Lower bounds from smaller clusters, for charges (+3, −4, +3, −2) of masses (3, 3, 1.5, 1) in a plane

Four point charges move in a continuous plane, with H = Σ pᵢ²/2mᵢ + Σᵢ<ⱼ qᵢqⱼ/rᵢⱼ and ħ = 1. Particles 1 to 4 have charges +3, −4, +3, −2 and masses 3, 3, 1.5, 1. E is the bottom of the spectrum, at zero total momentum. Labels such as 12 name groups of particles. Bound E by splitting H.

Bounds are rounded outwards (lower ones down, upper ones up). Gaps, and percentages of them, come from the printed numbers.

If H is split into pieces, E is at least the sum of their ground energies. An attraction −g/r with kinetic energy νk²/2, where the momentum k is conjugate to the separation, has the ground energy −2g²/ν. An isolated pair has ν = 1/mᵢ + 1/mⱼ:
attracting pairs | g | ν | energy alone
12 | 12 | 2/3 | −432
14 | 6 | 4/3 | −54
23 | 12 | 1 | −288
34 | 6 | 5/3 | −43.2

Drop the repulsions (13, 24) and divide each particle's kinetic energy equally among its attractions. Rounded down, the pairs get ν₁₂ = 1/3; ν₁₄ = 2/3; ν₂₃ = 0.5; ν₃₄ = 5/6, so E ≥ −2[144/(1/3) + 36/(2/3) + 144/0.5 + 36/(5/6)] = −1634.4. Better, particle 1 gives all to 12; 2 gives all to 12; 3 gives all to 23; 4 gives 0.5 to 14 and 0.5 to 34. Then ν₁₂ = ν₂₃ = 2/3; ν₁₄ = ν₃₄ = 0.5, and E ≥ −2[2 × 144/(2/3) + 2 × 36/0.5] = −1152.0.

At zero total momentum p₁ can be eliminated, and any combination Σcₙpₙ with cⱼ − cᵢ = 1 (and c₁ = 0) is conjugate to the separation of i and j. A semidefinite program picks
k₁₂ = p₂ + 0.68p₃ + 0.49p₄, ν₁₂ = 0.632
k₁₄ = 0.09p₂ + 0.17p₃ + p₄, ν₁₄ = 0.719
k₂₃ = −0.16p₂ + 0.84p₃ + 0.19p₄, ν₂₃ = 0.889
k₃₄ = −0.03p₂ − 0.26p₃ + 0.74p₄, ν₃₄ = 0.76
To three decimals, Σνk² is 0.661p₂² + 0.992p₃² + 1.319p₄² + 0.654p₂·p₃ + 0.661p₂·p₄ + 0.657p₃·p₄, and twice the kinetic energy is 0.667p₂² + p₃² + 1.333p₄² + 0.667p₂·p₃ + 0.667p₂·p₄ + 0.667p₃·p₄. Unrounded, the latter minus the former is positive semidefinite. So E ≥ −2[144/0.632 + 36/0.719 + 144/0.889 + 36/0.76] ≥ −974.6.

A triple can also keep part of a repulsion. Each takes a positive part of the kinetic form, which fixes its three ν (rounded here, with their shares of the isolated values; the rest of each is spent in triples that lack that pair). Its energy is at least inf (hφ)/φ for its Hamiltonian h and any φ > 0 (Barta). Here log φ is a polynomial of 255 terms in compactified distances, and Bernstein expansions verify the infimum. With optimized shares:
124: potential −2.64/r₁₂ − 6/r₁₄ + 5.12/r₂₄, with ν₁₂ = 0.1497 (22%), ν₁₄ = 0.7104 (53%), ν₂₄ = 0.4145 (31%). Its pair 14 alone would have −101.4, and the triple is above −102.81.
123: potential −9.36/r₁₂ − 10.08/r₂₃ + 9/r₁₃, with ν₁₂ = 0.5166 (77%), ν₂₃ = 0.7527 (75%), ν₁₃ = 0.6015 (60%). Its pair 12 alone would have −339.2, and the triple is above −368.78.
234: potential −1.92/r₂₃ − 6/r₃₄ + 2.88/r₂₄, with ν₂₃ = 0.2401 (24%), ν₃₄ = 1.1880 (71%), ν₂₄ = 0.5000 (38%). Its pair 34 alone would have −60.61, and the triple is above −61.60.
No attraction goes to 134. So E ≥ −102.81 − 368.78 − 61.60 ≥ −533.2.

From above, 200 correlated Gaussians give E ≤ −509.8, in ball arithmetic. Relative to that energy:
pieces | E ≥ | gap | seconds
pairs, equal shares | −1634.4 | 221% | –
pairs, tuned shares | −1152.0 | 126% | –
pairs, mixed momenta | −974.6 | 91% | 0.04
triples | −533.2 | 4.6% | 160
Thus −533.2 ≤ E ≤ −509.8, from the row for triples. Triples close 95% of the gap that pairs leave.

The rest is uncertified. The triples' own trial energies add up to −527.3, so up to about 25% of their gap comes from bounding them, and the rest from the splitting. With the repulsions dropped, the best triples would give about −946. In the Gaussian state the repulsion is 174 (13) and 81.6 (24), or 55% of the pairs' gap of 464.8. Each triple's mean in that state exceeds its bound. The last column is the loss, relative to |E|, of the best splitting without that triple and its copies.
triple | mean | excess, over all copies | loss without it
124 | −93.85 | 8.96 | 8.3%
123 | −361.81 | 6.97 | 46%
234 | −54.16 | 7.44 | 4.0%

The relaxations' optimal ⟨1/r⟩, beside the Gaussian state's:
pairs | coupling | pairs' optimum | triples' optimum | Gaussians
12 | −12 | 75.9 | 64 | 66.4
13 | +9 | dropped | 18 | 19.3
14 | −6 | 33.4 | 15 | 11.1
23 | −12 | 54.0 | 29 | 28.0
24 | +8 | dropped | 11 | 10.2
34 | −6 | 31.6 | 16 | 12.8